Quantum Max Cut on a tree with 13 vertices

On 13 qubits, hᵢⱼ = (1 − SWAPᵢⱼ)/2 projects on a singlet. Bound the top eigenvalue λ of Σ hᵢⱼ over the 12 edges 1–2, 2–3, 3–4, 3–12, 4–5, 5–6, 7–8, 8–9, 8–10, 8–13, 10–11, 12–13.

Bounds are rounded outwards (lower ones down, upper ones up). Percentages come from the printed bounds, and the share of λ that the matching achieves is rounded down.

Any state's score bounds λ from below. A maximum cut, {1,3,5,7,9,10,13} | {2,4,6,8,11,12}, takes every edge, and scores 12/2 as a product state. Singlets on the matching 1–2, 3–4, 5–6, 8–9, 10–11, 12–13 leave 1/4 on the other edges, and score 6 + 6/4 = 7.5.

From above, a star of d edges has Σh ≤ (d+1)/2, so the positive parts of 2⟨h⟩ − 1 form a fractional matching. Its dual, yᵢ + yⱼ ≥ 1 with y = 1 on {1,3,5,8,10,12} (0 elsewhere), gives λ ≤ (12 + 6)/2 = 9.

Squares of Hermitian operators are nonnegative, and expand by h² = h and {hᵢⱼ, hᵢₖ} = (hᵢⱼ + hᵢₖ − hⱼₖ)/2.
  (5 − 4h₁,₂ − 2h₂,₃)² = 25 − 20h₁,₂ − 12h₂,₃ − 4h₁,₃, weight 13
  (8 − 2h₂,₃ − 6h₃,₄ − 3h₃,₁₂)² = 64 − 19h₂,₃ − 45h₃,₄ − 27h₃,₁₂ − 6h₂,₄ − 3h₂,₁₂ − 9h₄,₁₂, weight 6
  (3 − 2(h₄,₅ + h₅,₆))² = 9 − 6(h₄,₅ + h₅,₆) − 2h₄,₆, weight 45
  (6 − 3(h₇,₈ + h₈,₉) − h₈,₁₀ − 2h₈,₁₃)² = 36 − 18(h₇,₈ + h₈,₉) − 7h₈,₁₀ − 13h₈,₁₃ − 4.5h₇,₉ − 1.5(h₇,₁₀ + h₉,₁₀) − 3(h₇,₁₃ + h₉,₁₃) − h₁₀,₁₃, weight 15
  (7 − 3h₈,₁₀ − 6h₁₀,₁₁)² = 49 − 24h₈,₁₀ − 39h₁₀,₁₁ − 9h₈,₁₁, weight 7
  (4 − 2h₃,₁₂ − 3h₁₂,₁₃)² = 16 − 9h₃,₁₂ − 12h₁₂,₁₃ − 3h₃,₁₃, weight 12
  (7 − 3h₈,₁₃ − 6h₁₂,₁₃)² = 49 − 24h₈,₁₃ − 39h₁₂,₁₃ − 9h₈,₁₂, weight 3
The weighted sum is ≥ 0, with constant 13×25 + 6×64 + 45×9 + 15×36 + 7×49 + 12×16 + 3×49 = 2336. Dropping non-edges, each coefficient of −h should reach 270:
  1–2: 13×20 = 260, short by 10
  2–3: 13×12 + 6×19 = 270
  3–4: 6×45 = 270
  3–12: 6×27 + 12×9 = 270
  4–5: 45×6 = 270
  5–6: 45×6 = 270
  7–8, 8–9: 15×18 = 270
  8–10: 15×7 + 7×24 = 273
  8–13: 15×13 + 3×24 = 267, short by 3
  10–11: 7×39 = 273
  12–13: 12×12 + 3×39 = 261, short by 9
Since h ≤ 1, λ ≤ (2336 + 22)/270 < 8.7334.

Diagonalization certifies 8.3287 ≤ λ ≤ 8.3288. Measured from the lower end, the stars are 8.1% off and these squares 4.9%. At level k of a hierarchy, a semidefinite program finds the best sum of squares of degree-k polynomials in Paulis or swaps:
  Pauli level 1 (67 moments): λ ≤ 12.0001, 44% off
  swap level 1 (1662 moments, 2 s): λ ≤ 8.3762, 0.57% off
  Pauli level 2 (1662 moments, 2 s): λ ≤ 8.3409, 0.15% off

Uncertified ⟨h⟩ at swap level 1 (in brackets, the top eigenstate), for one edge of each symmetry class: 0.92 (0.93) on 1–2, 0.51 (0.50) on 2–3, 0.78 (0.79) on 3–4, 0.57 (0.53) on 3–12, 0.58 (0.55) on 4–5, 0.87 (0.90) on 5–6, 0.68 (0.69) on 7–8, 0.47 (0.46) on 8–10, 0.53 (0.49) on 8–13, 0.94 (0.94) on 10–11, 0.85 (0.85) on 12–13. The relaxation puts 24.009 on the 78 pairs within {1…13}, where a total spin ≥ 1/2 allows (13 − 1)(13 + 3)/8 = 24. That constraint alone gains almost nothing.

By the printed squares alone, the matching achieves 7.5/8.7334 ≥ 85.8% of λ.